Anharmonic zero-point energy of AlF₂

In dimensionless normal coordinates q ∈ ℝ³, without rotational and Coriolis terms, model AlF₂ by H = Σωᵢ(pᵢ² + qᵢ²)/2 + V₃ + V₄ + 0.03Σqᵢ⁶, with pᵢ = −i∂ᵢ. In cm⁻¹, ω₁ = 888 (Al–F stretch), ω₂ = 740 (Al–F stretch) and ω₃ = 231 (bend), and

V₃ = −106q₁²q₂ + 6.5q₁²q₃ − 25q₂³ − 21q₂²q₃ + 28q₂q₃² − 3q₃³,
V₄ = 2.1q₁⁴ + 11q₁²q₂² − 6.1q₁²q₃² + 1.3q₂⁴ + 3.6q₂³q₃ − 3.9q₂²q₃² + 0.65q₃⁴.

These are the leading terms, rounded, of a fit to B3LYP/def2-TZVPP gradients, and the sextic wall is added by hand. Bound the lowest eigenvalue E. All claims are about this model, not about experiment.

Bounds, including any figure marked "at least", are rounded outwards (lower ones down, upper ones up), and the threshold for t is rounded up. Widths and percentages come from the printed numbers.

The wall is needed. Without it, the potential along q = t(0, −1, 1) is 485.5t² − 27t³ − 5.55t⁴, negative beyond t = 7.24, so a wave packet moved out there has arbitrarily low energy.

The harmonic ground state has energy 929.5, plus ¾(2.1 + 1.3 + 0.65) + ¼(11 − 6.1 − 3.9) = 3.2875 from V₄ and 0.16875 from the wall. So E ≤ 932.95625. At second order, V₃'s mean slopes lower this by 76.5²/1480 + 11.75²/462 = 4.253, and its three-quantum states by 1.570 (1.116 from q₁²q₂). The result, 927.133, is no bound.

For polynomials Wᵢ(q), ‖(∂ᵢ + Wᵢ)ψ‖² ≥ 0 says that pᵢ² ≥ ∂ᵢWᵢ − Wᵢ². So E ≥ L if the potential plus Σωᵢ(∂ᵢWᵢ − Wᵢ²)/2 − L is a sum of squares. A semidefinite program finds W and Gram matrices of sizes 13 and 7, which are then made exact and checked. The slack is the distance from L to the best upper bound, 927.264, relative to the 5.69 by which the harmonic state lies above that.

terms in Wᵢ | coefficients | L | slack | time
linear | 7 | 673.2 | 4470% | 90 ms
linear, and qᵢ², qᵢ³ | 12 | 834.8 | 1630% | 100 ms
any quadratic (without qᵢ³) | 17 | 878.5 | 857% | 100 ms
cubic in qᵢ and one other mode | 30 | 926.58 | 12% | 100 ms
any cubic | 33 | 926.59 | 12% | 100 ms

Ritz's method gives E ≤ 928.77 with up to 2 quanta (10 states), 927.269 with up to 4 quanta (35 states) and 927.264 with up to 6 quanta (84 states). Up to 14 quanta change none of these digits.

The last certificate's largest terms are

W₁ ≈ 1.001q₁ − 0.087q₁q₂ + 0.005q₁q₃ − 0.003q₁q₃² + 0.002q₁q₂²
W₂ ≈ q₂ − 0.078 − 0.037q₁² − 0.033q₂² − 0.025q₂q₃
W₃ ≈ 0.996q₃ + 0.051q₂q₃ − 0.043 − 0.013q₃² − 0.012q₁²q₃

To first order, −106q₁²q₂ calls for 2·(−106)/2516 = −0.084 as the coefficient of q₁q₂ in W₁; the optimum has −0.087. The dual program is a relaxation: it minimizes the energy over moments of q that obey just these inequalities. The next table gives the fall in L when one Wᵢ alone is kept linear, and uncertified moments for linear W / cubic W / the best Ritz state.

mode | loss | ⟨q⟩ | ⟨q²⟩ | ⟨q⁴⟩
1 (888) | 29 | 0 | 0.601 / 0.505 / 0.504 | 20.67 / 0.65 / 0.76
2 (740) | 65 | −0.011 / 0.102 / 0.102 | 0.763 / 0.516 / 0.514 | 28.70 / 0.70 / 0.80
3 (231) | 2.6 | 0.126 / 0.050 / 0.050 | 1.107 / 0.506 / 0.506 | 53.70 / 0.79 / 0.77

Of the first row's slack, the second row (one-mode terms) removes 64%, and the fourth (those and pairs of modes) 99.73%. For this model of AlF₂, 926.59 ≤ E ≤ 927.264, a width of 0.073% of E. The harmonic value 929.5 is too high by at least 2.2, and the second-order one is not excluded. With the wall raised from 0.03, the same methods give [927.13, 927.62] (width 0.49) at 0.09 and [928.01, 928.85] (width 0.84) at 0.3.

Gaps and ratios use the printed bounds unless stated. Intermediate decimals and uncertified values are each rounded from full precision. The final lower bound is the row 'any cubic', and needs its whole certificate, not just the terms printed.